He⁺ in a harmonic well and in an electric field of 10: a lower bound from the local energy, built term by term

An electron moves at distance r from a nucleus of charge 2 fixed at the origin. A harmonic trap centred on the origin has frequency 5 along z and 0 across. An electric field of 10 is parallel to z. E is the ground-state energy. In atomic units
  H = −∇²/2 + V, with V = −2/r + 10z + 25z²/2.
A large variational calculation gives E ≈ −1.91983 (computed). The task is to prove a lower bound without a basis set.

The configurations are |z| ≤ r. The lowest state is unique and has no nodes, so it is a function of r and z. With Δ = ∇²,
  |∇r|² = 1, |∇z|² = 1, ∇r·∇z = z/r, Δr = 2/r, Δz = 0.

The local energy of φ = exp(−S) is
  W = Hφ/φ = V + ΔS/2 − |∇S|²/2.
For any state ψ of this form, integration by parts gives ⟨ψ|H − W|ψ⟩ = ∫|∇ψ − ψ∇φ/φ|²/2 ≥ 0, so E ≥ inf W (Barta's inequality). Here S must be finite inside the region. It may have cusps, but no kink across a surface, which would add a delta function to W. W is concave in the coefficients of S, so optimizing them is a convex problem with one constraint for each configuration, and only a few constraints are active. Adding a multiple of f to S changes W at the rate Δf/2 − ∇S·∇f. It can raise the best bound by at most its coefficient times the sum of these rates, weighted by the active constraints' Lagrange multipliers. Limits are for ε → 0⁺. Where W diverges, the constraint is that its leading coefficient is not negative, and the rates are those of that coefficient. The rates use the printed coefficients. Multipliers and optimized values are only computed. The multipliers add up to 1, apart from those where W diverges, and negligible ones are left out. “Proved” means that W ≥ the bound, with its denominators cleared, was verified rigorously for all configurations by Bernstein subdivision. Proved bounds are rounded down, and the gaps and their percentages come from the bounds and E as printed.

Start with S = αr + βz, for which
  W = (α − 2)/r − α²/2 − β²/2 − αβz/r + 10z + 25z²/2.
With β = 0 and α = 2, E ≥ −4.1 is proved, which leaves a gap of 2.2 to the computed E.
At the optimum, the active constraints are:
  (1) r = 1/ε + 0.4, z = −0.4 (far away, at 90° to +z): W → −α²/2 − β²/2 − 2, multiplier 1
  (2) r = ε, z = 0 (at the origin, at 90° to +z): εW → α − 2, multiplier 2
Constraint (1) lies on r = 1/ε + ℓ, z = −ℓ for some ℓ, where
  W → −α²/2 − β²/2 − 10ℓ + 25ℓ²/2.

Each new term comes from a scan of simple ones, with constants sized from the variational wave function. Every candidate in turn is added, with all the coefficients roughly optimized, and one is picked by how much of the gap it closes, with a penalty for a long Δf. The other candidates shown are sampled afterwards, favouring those that gain, but leaving out any that beat it or nearly tie. Pairs of the candidates shown are tried too, though some may be skipped. A pair is kept only if it looks clearly better than those tried that include the term picked and have no tiny coefficient. The search also tries dropping a term that it added earlier, or changing any constant in it. These tries are reported only when they are adopted.

Round 1. About 50 candidates are tried for a term γf, including these:
  f = ln(0.2 + z²), Δf = 2/(0.2 + z²) − 4z²/(0.2 + z²)².
  f = r² − z², Δf = 4. It makes ε²W → −2γ² at r = 1/ε, z = 0, so γ = 0.
  f = ln(0.5 + z²), Δf = 2/(0.5 + z²) − 4z²/(0.5 + z²)².
  f = z/(2 + r²), Δf = 8r²z/(2 + r²)³ − 10z/(2 + r²)².
  f = ln(0.2 + r), Δf = 2/(r(0.2 + r)) − 1/(0.2 + r)².
With all the coefficients optimized again:
  f | rates at (1), (2) | weighted sum | best γ | bound
  ln(0.2 + z²) | 0.31, 0 | 0.31 | 0.19 | −3.97
  ln(0.5 + z²) | 0.78, 0 | 0.78 | 0.88 | −3.49
  z/(2 + r²) | 0, 0 | 0 | no gain (meaning under about 1% of what is left to gain)
  ln(0.2 + r) | 0, 5 | 10 | 0.11 | −3.57
Keep ln(0.5 + z²), so that S = αr + βz + γ ln(0.5 + z²).
With γ = 0.88, β = 1.2 and α = 2, E ≥ −3.55 is proved, which leaves a gap of 1.6.
At the optimum, the active constraints are:
  (1) r = 1/ε + 0.5, z = −0.5 (far away, at 90° to +z): W → −α²/2 − β²/2 + 4βγ/3 − 8γ²/9 + 4γ/9 − 15/8, multiplier 0.8
  (2) r = 0.54, z = −0.54 (along −z): multiplier 0.13
  (3) r = 0.17, z = 0.17 (along +z): multiplier 0.07
  (4) r = ε, z = 0 (at the origin, at 90° to +z): εW → α − 2, multiplier 1.5
Constraint (2) lies on r = ℓ, z = −ℓ for some ℓ, where
  W = (α − 2)/ℓ − 10ℓ + 25ℓ²/2 + γ/(0.5 + ℓ²) − 2γℓ²/(0.5 + ℓ²)² − (α − β + 2γℓ/(0.5 + ℓ²))²/2.

Round 2. About 45 candidates are tried for a term δf, including these:
  f = z/(0.2 + r), Δf = 2z/(0.2 + r)³ − 4z/(r(0.2 + r)²).
  f = r²/(1 + r), Δf = 6/(1 + r) − 6r/(1 + r)² + 2r²/(1 + r)³.
  f = ln(0.2 + z²).
  f = z³/(1 + r)³, Δf = 6z/(1 + r)³ − 24z³/(r(1 + r)⁴) + 12z³/(1 + r)⁵.
  f = z²/r, Δf = 2/r − 4z²/r³.
  f = z³/(0.2 + r)², Δf = 6z/(0.2 + r)² − 16z³/(r(0.2 + r)³) + 6z³/(0.2 + r)⁴.
With all the coefficients optimized again:
  f | rates at (1), (2), (3), (4) | weighted sum | best δ | bound
  z/(0.2 + r) | 0, 3.1, −17, 0 | −0.79 | −0.067 | −3.47
  r²/(1 + r) | −2, 0.19, 1.2, 0 | −1.5 | −0.56 | −3.28
  ln(0.2 + z²) | −0.19, −4.8, −2.3, 0 | −0.94 | −0.71 | −2.98
  z³/(1 + r)³ | 0, 0.38, −0.027, 0 | 0.048 | no gain
  z²/r | 0, −3.9, −9.6, 1 | 0.32 | no gain
  z³/(0.2 + r)² | 0, 2.9, −1.7, 0 | 0.26 | no gain
Keep ln(0.2 + z²), so that S = αr + βz + γ ln(0.5 + z²) + δ ln(0.2 + z²).
With δ = −0.7, γ = 1.9, β = 1.1 and α = 2.07, E ≥ −3.01 is proved, which leaves a gap of 1.1.
At the optimum, the active constraints are:
  (1) r = 1/ε + 0.51, z = −0.51 (far away, at 90° to +z): multiplier 0.32
  (2) r = 0.63, z = −0.63 (along −z): multiplier 0.3
  (3) r = 1/ε + 0.14, z = −0.14 (far away, at 90° to +z): multiplier 0.26
  (4) r = 0.07, z = 0.07 (along +z): multiplier 0.12
Constraint (4) lies on r = ℓ, z = ℓ for some ℓ, where
  W = (α − 2)/ℓ + 10ℓ + 25ℓ²/2 + γ/(0.5 + ℓ²) − 2γℓ²/(0.5 + ℓ²)² + δ/(0.2 + ℓ²) − 2δℓ²/(0.2 + ℓ²)² − (α + β + 2γℓ/(0.5 + ℓ²) + 2δℓ/(0.2 + ℓ²))²/2.

Round 3. About 45 candidates are tried for a term ηf, including these:
  f = 1/(1 + r − z), Δf = −2/(r(1 + r − z)²) + 4/(1 + r − z)³ − 4z/(r(1 + r − z)³).
  f = z/(0.2 + r)², Δf = 6z/(0.2 + r)⁴ − 8z/(r(0.2 + r)³).
  f = z³/r, Δf = 6z/r − 6z³/r³.
  f = z³/(0.2 + r)².
  f = r²/(1 + r).
With all the coefficients optimized again:
  f | rates at (1), (2), (3), (4) | weighted sum | best η | bound
  1/(1 + r − z) | 0, 0.88, 0, −14 | −1.4 | −0.49 | −2.58
  z/(0.2 + r)² | 0, 1.4, 0, −180 | −21 | −0.010 | −2.82
  z³/r | 0, 2.7, 0, −0.45 | 0.76 | 0.028 | −2.96
  z³/(0.2 + r)² | 0, 3.1, 0, 0.55 | 1.0 | 0.045 | −2.96
  r²/(1 + r) | −2.1, −0.13, −2.1, 2.2 | −0.99 | −0.49 | −2.74
Keep 1/(1 + r − z), so that S = αr + βz + γ ln(0.5 + z²) + δ ln(0.2 + z²) + η/(1 + r − z).
With η = −0.5, δ = −0.54, γ = 1.8, β = 1.73 and α = 1.74, E ≥ −2.6 is proved, which leaves a gap of 0.68.
At the optimum, the active constraints are:
  (1) r = 0.56, z = −0.56 (along −z): multiplier 0.47
  (2) r = 0.5, z = −0.04 (at 95° to +z): multiplier 0.32
  (3) r = 1/ε + 0.48, z = −0.48 (far away, at 90° to +z): multiplier 0.16
  (4) r = 0.17, z = 0.17 (along +z): multiplier 0.05

Round 4. Try other constants in the term ln(0.5 + z²), written as ln(k + z²):
  k = 0.1: −3.04
  k = 1: −2.48
  k = 3: −2.38
Keep k = 3, so that S = αr + βz + γ ln(3 + z²) + δ ln(0.2 + z²) + η/(1 + r − z).
With η = −0.6, δ = −0.13, γ = 5.3, β = 1.74 and α = 1.7, E ≥ −2.41 is proved, which leaves a gap of 0.49.
At the optimum, the active constraints are:
  (1) r = 0.56, z = −0.56 (along −z): multiplier 0.47
  (2) r = 0.7, z = −0.11 (at 99° to +z): multiplier 0.44
  (3) r = 0.21, z = 0.21 (along +z): multiplier 0.09

Round 5. About 45 candidates are tried for a term ζf, including these:
  f = z/(0.2 + r)².
  f = z/(2 + r²).
  f = ln(2 + r² − z²), Δf = 8/(2 + r² − z²)².
  f = z³/(1 + r)², Δf = 6z/(1 + r)² − 16z³/(r(1 + r)³) + 6z³/(1 + r)⁴.
  f = ln(0.2 + r).
  f = r² − z². It makes ε²W → −2ζ² at r = 1/ε, z = 0, so ζ = 0.
With all the coefficients optimized again:
  f | rates at (1), (2), (3) | weighted sum | best ζ | bound
  z/(0.2 + r)² | 2.7, −1.4, −35 | −2.5 | −0.012 | −2.35
  z/(2 + r²) | 1.0, −0.37, −2.1 | 0.12 | 0.88 | −2.30
  ln(2 + r² − z²) | 1, −0.39, 1 | 0.39 | 0.73 | −2.16
  z³/(1 + r)² | 0.39, −0.13, −0.071 | 0.12 | 0.83 | −2.31
  ln(0.2 + r) | −0.80, −0.89, −0.99 | −0.86 | −0.10 | −2.34
Keep ln(2 + r² − z²), so that S = αr + βz + γ ln(3 + z²) + δ ln(0.2 + z²) + η/(1 + r − z) + ζ ln(2 + r² − z²).
With ζ = 0.74, η = −0.9, δ = −0.1, γ = 6.86, β = 1.97 and α = 1.24, E ≥ −2.17 is proved, which leaves a gap of 0.25.
At the optimum, the active constraints are:
  (1) r = 1.31, z = −0.11 (at 95° to +z): multiplier 0.378
  (2) r = 0.57, z = −0.57 (along −z): multiplier 0.33
  (3) r = 1.12, z = −0.57 (at 121° to +z): multiplier 0.13
  (4) r = 0.123, z = −0.123 (along −z): multiplier 0.09
  (5) r = 0.37, z = 0.37 (along +z): multiplier 0.07
  (6) r = 0.23, z = 0.06 (at 75° to +z): multiplier 0.002

Round 6. Try other constants in the term ln(3 + z²), written as ln(k + z²):
  k = 0.5: −2.561
  k = 1: −2.361
  k = 10: −2.105
  k = 20: −2.095
Keep k = 20, so that S = αr + βz + γ ln(20 + z²) + δ ln(0.2 + z²) + η/(1 + r − z) + ζ ln(2 + r² − z²).
With ζ = 0.8, η = −0.9, δ = −0.04, γ = 41.8, β = 1.94 and α = 1.24, E ≥ −2.104 is proved, which leaves a gap of 0.18.
At the optimum, the active constraints are:
  (1) r = 1.39, z = −0.19 (at 98° to +z): multiplier 0.47
  (2) r = 0.62, z = −0.62 (along −z): multiplier 0.31
  (3) r = 0.14, z = −0.14 (along −z): multiplier 0.14
  (4) r = 0.42, z = 0.4 (at 18° to +z): multiplier 0.08

Round 7. About 45 candidates are tried for a term κf, including these:
  f = r²/(2 + r), Δf = 6/(2 + r) − 6r/(2 + r)² + 2r²/(2 + r)³.
  f = z³/(0.2 + r)².
  f = z²/(2 + r²), Δf = 2/(2 + r²) − 14z²/(2 + r²)² + 8r²z²/(2 + r²)³.
  f = r²/(1 + r).
  f = z²/(0.2 + r²), Δf = 2/(0.2 + r²) − 14z²/(0.2 + r²)² + 8r²z²/(0.2 + r²)³.
One more from the sample is left out, because its weighted sum of rates is unreliable.
With all the coefficients optimized again:
  f | rates at (1), (2), (3), (4) | weighted sum | best κ | bound
  r²/(2 + r) | −0.59, 0.012, 1.2, −0.44 | −0.14 | −0.56 | −2.047
  z³/(0.2 + r)² | −0.26, 3.0, 0.084, −4.0 | 0.50 | 0.046 | −2.078
  z²/(2 + r²) | 0.34, −0.93, 0.33, −1.3 | −0.19 | −0.54 | −2.026
  r²/(1 + r) | −0.81, −0.077, 2.1, −0.80 | −0.17 | −0.39 | −2.051
  z²/(0.2 + r²) | 0.64, −4.7, 0.77, −8.6 | −1.7 | −0.036 | −2.044
Keep z²/(2 + r²), so that S = αr + βz + γ ln(20 + z²) + δ ln(0.2 + z²) + η/(1 + r − z) + ζ ln(2 + r² − z²) + κz²/(2 + r²).
With κ = −0.5, ζ = 0.7, η = −0.98, δ = −0.04, γ = 45.2, β = 1.97 and α = 1.262, E ≥ −2.031 is proved, which leaves a gap of 0.11.
At the optimum, the active constraints are:
  (1) r = 1.03, z = −0.64 (at 128° to +z): multiplier 0.38
  (2) r = 0.325, z = 0.077 (at 76° to +z): multiplier 0.33
  (3) r = 1.05, z = −0.15 (at 98° to +z): multiplier 0.13
  (4) r = 0.23, z = −0.23 (along −z): multiplier 0.12
  (5) r = 0.56, z = −0.56 (along −z): multiplier 0.04

Round 8. About 40 candidates are tried for a term νf, including these:
  f = z²/(0.5 + r²), Δf = 2/(0.5 + r²) − 14z²/(0.5 + r²)² + 8r²z²/(0.5 + r²)³.
  f = r²/(1 + r).
  f = ln(0.5 + z²).
  f = 1/(3 + r − z), Δf = −2/(r(3 + r − z)²) + 4/(3 + r − z)³ − 4z/(r(3 + r − z)³).
  f = z³/(0.2 + r)².
  f = z³/(1 + r)².
  f = ln(0.2 + r²), Δf = 6/(0.2 + r²) − 4r²/(0.2 + r²)².
With all the coefficients optimized again:
  f | rates at (1), (2), (3), (4), (5) | weighted sum | best ν | bound
  z²/(0.5 + r²) | −0.628, 1.05, 0.803, −0.139, −2.98 | 0.076 | no gain
  r²/(1 + r) | −0.826, 0.687, −0.502, 1.65, 0.182 | 0.053 | 0.92 | −1.990
  ln(0.5 + z²) | −2.15, 1.30, 2.31, 0.575, −2.37 | −0.11 | −0.12 | −2.019
  1/(3 + r − z) | 0.163, −0.208, 0.0211, −0.0884, 0.179 | −0.0074 | −3.6 | −2.009
  z³/(0.2 + r)² | 0.16, 0.66, −0.33, 1.1, 2.8 | 0.48 | 0.017 | −2.020
  z³/(1 + r)² | 0.071, 0.11, −0.12, −0.15, 0.45 | 0.048 | 0.070 | −2.023
  ln(0.2 + r²) | −2.6, 2.3, −1.8, 8.3, −0.73 | 0.50 | 0.044 | −2.014
Keep r²/(1 + r), so that S = αr + βz + γ ln(20 + z²) + δ ln(0.2 + z²) + η/(1 + r − z) + ζ ln(2 + r² − z²) + κz²/(2 + r²) + νr²/(1 + r).
With ν = 0.9, κ = −1.7, ζ = −0.18, η = −0.95, δ = −0.014, γ = 45.4, β = 1.939 and α = 1.157, E ≥ −1.992 is proved, which leaves a gap of 0.072.

In all, S = 1.157r + 1.939z + 45.4 ln(20 + z²) − 0.014 ln(0.2 + z²) − 0.95/(1 + r − z) − 0.18 ln(2 + r² − z²) − 1.7z²/(2 + r²) + 0.9r²/(1 + r)
gives E ≥ −1.992. The gap is 3.3% of the first one. Optimized, all the terms give −1.990, and leaving out one that was added earlier would give:
  without ln(20 + z²): −3.27
  without ln(0.2 + z²): −2.000
  without 1/(1 + r − z): −2.45
  without ln(2 + r² − z²): −1.994
  without z²/(2 + r²): −2.051